Ground-space overlaps and the gap of an anisotropic spin-½ ladder with an exact ground state

On an infinite chain with the rung singlet |s⟩ and the rung triplets |+⟩, |0⟩, |−⟩, Ω has amplitudes ⋯A(s₁)A(s₂)⋯, where
A(s) = [[5,0], [0,5]]
A(+) = [[0,8], [0,0]]
A(0) = [[3,0], [0,−3]]
A(−) = [[0,0], [−1,0]]
In H = Σhᵢ, each h projects 2 adjacent sites on the kernel of their density matrix in Ω. Bound the bulk gap Δ.

All bounds are rounded outwards (lower ones down, upper ones up). Percentages come from the printed bounds.

The entries of A(s₁)A(s₂) give the 2-site states that occur in Ω:
(1,1): 25|ss⟩ + 15|s0⟩ − 8|+−⟩ + 15|0s⟩ + 9|00⟩
(1,2): 40|s+⟩ + 40|+s⟩ − 24|+0⟩ + 24|0+⟩
(2,1): −5|s−⟩ + 3|0−⟩ − 5|−s⟩ − 3|−0⟩
(2,2): 25|ss⟩ − 15|s0⟩ − 15|0s⟩ + 9|00⟩ − 8|−+⟩
They span 4 of 16 dimensions. Products of length 1 span all 2×2 matrices and 2 sites have exactly 4 zero-energy states. So on any longer stretch those differ only by their end indices, and Ω is the infinite chain's only one.

Lower bounds. Let εₘ be the least nonzero level of m consecutive terms with open ends. Terms more than 1 apart commute, so their products are ≥ 0, and ‖h‖ ≤ 1. Squaring the block and adding its translates, as Knabe did, then gives Δ ≥ (mεₘ − 1)/(m − 1). Gosset and Mozgunov's weights j(m + 1 − j) on the terms give (35/32)(ε₅ − 1/7) at m = 5. A semidefinite program also finds a γ for which H² − γH splits into positive m-term pieces and positive distant products, so Δ ≥ γ.
m | largest matrix | εₘ ≥ | Knabe | Gosset–Mozgunov | unknowns in the program | γ | seconds
2 | 20 | 0.5383 | 0.0766 | 0.0766 | 24 | 0.0947 | 0.03
3 | 70 | 0.3590 | 0.0385 | 0.0819 | 425 | 0.1008 | 0.2
4 | 252 | 0.2718 | 0.0290 | 0.0854 | – | not run | 0.06
5 | 924 | 0.2227 | 0.0283 | 0.0873 | – | not run | 2

The transfer map E(X) = ΣA(s)XA(s)ᵀ is [[34,64], [1,34]] on X₁₁,X₂₂ and 16 on X₁₂ (likewise transposed). From (x − 16)²(x − 26)(x − 42) = 0 its top eigenvalue is λ = 42, with left eigenvector L = diag(1, 8) and right R = diag(8, 1). The next in modulus is 26, so the correlation length is 2.09.

Inner products of n-site ground states are entries of Eⁿ, here block by block:
E²: [[1220,4352], [68,1220]]; 256
They fix δ = ‖G_XY G_YZ − G_XYZ‖, where G projects on the zero-energy states of adjacent stretches X, Y, Z. Following Fannes, Nachtergaele and Werner, cover the chain by blocks XY of m terms, s = |X| = |Z| sites apart. Each is at least εₘ(1 − G), and those projectors add up to an operator with gap at least 1 − 2δ. Averaging over the s placements gives Δ ≥ (s/m)εₘ(1 − 2δ):
2+1+2 sites: δ ≤ 0.564, no bound
2+2+2 sites: δ ≤ 0.337, Δ ≥ (2/3)·0.3590·0.326 ≥ 0.0780
3+2+3 sites: δ ≤ 0.366, Δ ≥ (3/4)·0.2718·0.268 ≥ 0.0546
3+3+3 sites: δ ≤ 0.225, Δ ≥ (3/5)·0.2227·0.55 ≥ 0.0734
Nachtergaele's martingale method instead sorts an excitation by the leftmost site Z at which it leaves the ground space. If YZ has n sites and m terms, X is infinite and δ√n < 1, then Δ ≥ εₘ(1 − δ√n)²/m:
∞+2+1 sites: δ ≤ 0.311, δ√3 ≤ 0.539, Δ ≥ 0.5383·0.461²/2 ≥ 0.0572
∞+3+1 sites: δ ≤ 0.189, δ√4 ≤ 0.378, Δ ≥ 0.3590·0.622²/3 ≥ 0.0462
∞+4+1 sites: δ ≤ 0.116, δ√5 ≤ 0.26, Δ ≥ 0.2718·0.74²/4 ≥ 0.0372
∞+5+1 sites: δ ≤ 0.0716, δ√6 ≤ 0.176, Δ ≥ 0.2227·0.824²/5 ≥ 0.0302

One site has density matrix [[25,0,0,0], [0,4,0,0], [0,0,9,0], [0,0,0,4]]/42. A single mode Σₓe^(ikx)(Oₓ − ⟨O⟩)Ω is orthogonal to Ω, so Δ is at most its energy f/S, where f and S are the Fourier sums over all x of ⟨O₀†HOₓ⟩ and of the connected Cₓ = ⟨O₀†Oₓ⟩. The 9 best distinct bounds from Sᶻ and the |s⟩⟨t|, with k the best multiple of π/2 or π/3 for each O:
O | ⟨O⟩ | C₀, C₁, C₂ | f | k | S | Δ ≤
Sᶻ | 0 | 4/21, −16/441, −208/9261 | 0.223 − 0.223 cos k | π/3 | 68/337 | 0.553
|s⟩⟨s| | 25/42 | 425/1764, 0, 0 | 0.388 − 0.0939 cos k | 0 | 425/1764 | 1.23
|s⟩⟨+| | 0 | 2/21, 25/441, 200/9261 | 0.0621 + 0.0364 cos k | 0 | 76/273 | 0.354
|s⟩⟨0| | 0 | 3/14, 25/196, 325/4116 | 0.1396 + 0.02620 cos k | 0 | 99/112 | 0.188
|+⟩⟨s| | 0 | 25/42, 25/441, 200/9261 | 0.890 − 0.112 cos k | 0 | 425/546 | 1.000
|+⟩⟨+| | 2/21 | 38/441, −4/441, −52/9261 | 0.1114 − (34/441) cos k | π/3 | 0.08899 | 0.819
|+⟩⟨0| | 0 | 3/14, −1/49, −8/1029 | 0.320 − 0.123 cos k | π/3 | 981/4718 | 1.25
|0⟩⟨s| | 0 | 25/42, 25/196, 325/4116 | 0.802 − 0.0737 cos k | 0 | 425/336 | 0.576
|0⟩⟨+| | 0 | 2/21, −1/49, −8/1029 | 0.1283 − (882/9881) cos k | π/3 | 629/7077 | 0.942
Optimizing a plane wave of one tensor that replaces the A's on 1, 2, 3, 4 sites (12, 48, 192, 768 parameters, 3 s) gives Δ ≤ 0.1049, 0.1048, 0.1048, 0.1048 at k = 0.

So 0.1008 ≤ Δ ≤ 0.1048, a width of 3.8% of the upper bound. Overlapping blocks reach 74% of the upper bound, and the martingale method 55%.